Free energy of the Ising antiferromagnet in a field on the square lattice

The infinite square lattice has a site at each integer (x,y). Bonds join sites that differ by (1,0) or (0,1). Each site has a spin + or −, and δᵢⱼ is 1 for equal spins and 0 otherwise, while uᵢ is 1 for + and 0 for −. The Boltzmann weight has a factor (2/5)^δᵢⱼ for each bond and (3/2)^uᵢ for each site. Up to a shift of the energy's zero, that is H = −ΣJσᵢσⱼ − hΣσᵢ with βJ = −0.458 and βh = 0.203. Bound κ = lim Z^(1/N), where Z sums these weights on a rectangle of N sites with free boundaries. The free energy per site is −kT ln κ.

Bounds are rounded outwards (lower ones down, upper ones up). Gaps and percentages come from the printed numbers.

Let λₙ and μₙ be the growth factors of Z per row on an open strip and on a cylinder, with rows of n sites. Building Z column by column instead uses a matrix S that is symmetric, because the weights are mirror symmetric. Rayleigh's principle for S, with half of a strip as trial vector, gives κ^(n−m) ≥ λₙ/λₘ for odd m < n, and tr Sⁿ gives κⁿ ≤ μₙ for even n (Calkin–Wilf).

Each growth factor is the top eigenvalue of a transfer matrix T. Rows equivalent under spatial symmetry form one class. Entry (i, j) sums the weights of all rows of class j that can follow one of class i.

Strip of 1, on +, −: 10T = [6 10; 15 4], so λ₁ = (5 + √151)/10 ≈ 1.7288.
Strip of 2, on ++, +−, −−: 250T = [36 300 100; 90 435 40; 225 300 16] maps (24, 31, 28) to (12964, 16765, 15148), so 12964/24 ≤ 250λ₂ ≤ 15148/28. Numerically, λ₂ ≈ 2.1629.
Cylinder of 2, joined both ways round, on ++, +−, −−: 1250T = [72 1500 200; 180 2175 80; 450 1500 32] maps (36, 50, 39) to (85392, 118350, 92448), so 118350/50 ≤ 1250μ₂ ≤ 85392/36. Numerically, μ₂ ≈ 1.8939.
Strip of 3, on +++, ++−, +−+, +−−, −+−, −−−: 12500T = [432 3600 4500 6000 7500 2000; 1080 5220 11250 8700 3000 800; 1080 9000 1800 2400 18750 800; 2700 13050 4500 3480 7500 320; 2700 3600 28125 6000 1200 320; 6750 9000 11250 2400 3000 128] maps (21, 25, 31, 26, 36, 26) to (716572, 856930, 1061680, 891250, 1226095, 889228), so 1226095/36 ≤ 12500λ₃ ≤ 891250/26. Numerically, λ₃ ≈ 2.7355.
Cylinder of 3, on +++, ++−, +−−, −−−: 31250T = [432 13500 22500 2000; 1080 24300 24750 800; 2700 37125 16200 320; 6750 33750 9000 128] maps (19, 25, 27, 23) to (999208, 1314670, 1424185, 1217944), so 1314670/25 ≤ 31250μ₃ ≤ 1217944/23. Numerically, μ₃ ≈ 1.6851.

Each eigenvalue lies between a Rayleigh quotient and the largest ratio (Tv)ᵢ/vᵢ of a positive vector (Collatz–Wielandt), and what follows uses those enclosures unrounded, or the exact values. The table skips some odd n, takes the best m, and gives the least gap so far in ln κ over the estimated entropy, Δ ≈ 0.27 per site.
n | m | κ ≥ | κ ≤ | gap/Δ | time
2 | 1 | 1.2511 | 1.3762 | 35% | <0.01 s
3 | 1 | 1.2578 | – | 33% | <0.01 s
4 | 3 | 1.2692 | 1.2989 | 8.6% | <0.01 s
5 | 3 | 1.2704 | – | 8.2% | <0.01 s
6 | 5 | 1.2729 | 1.2865 | 3.9% | <0.01 s
8 | 7 | 1.2744 | 1.2824 | 2.3% | <0.01 s
10 | 9 | 1.2752 | 1.2805 | 1.5% | <0.01 s
12 | 11 | 1.2757 | 1.2796 | 1.1% | 0.03 s
14 | 13 | 1.2760 | 1.2790 | 0.87% | 0.1 s
16 | 15 | 1.2763 | 1.2786 | 0.67% | 0.6 s

Parity matters here: μ₃^(1/3) = 1.190 is below κ.

Altogether 0.2439 ≤ ln κ ≤ 0.2458. Averaging each interaction independently, like Pauling, gives κ ≈ 5/2 × (86/125)² = 1.1834, whose logarithm lies 28% of Δ below the lower bound.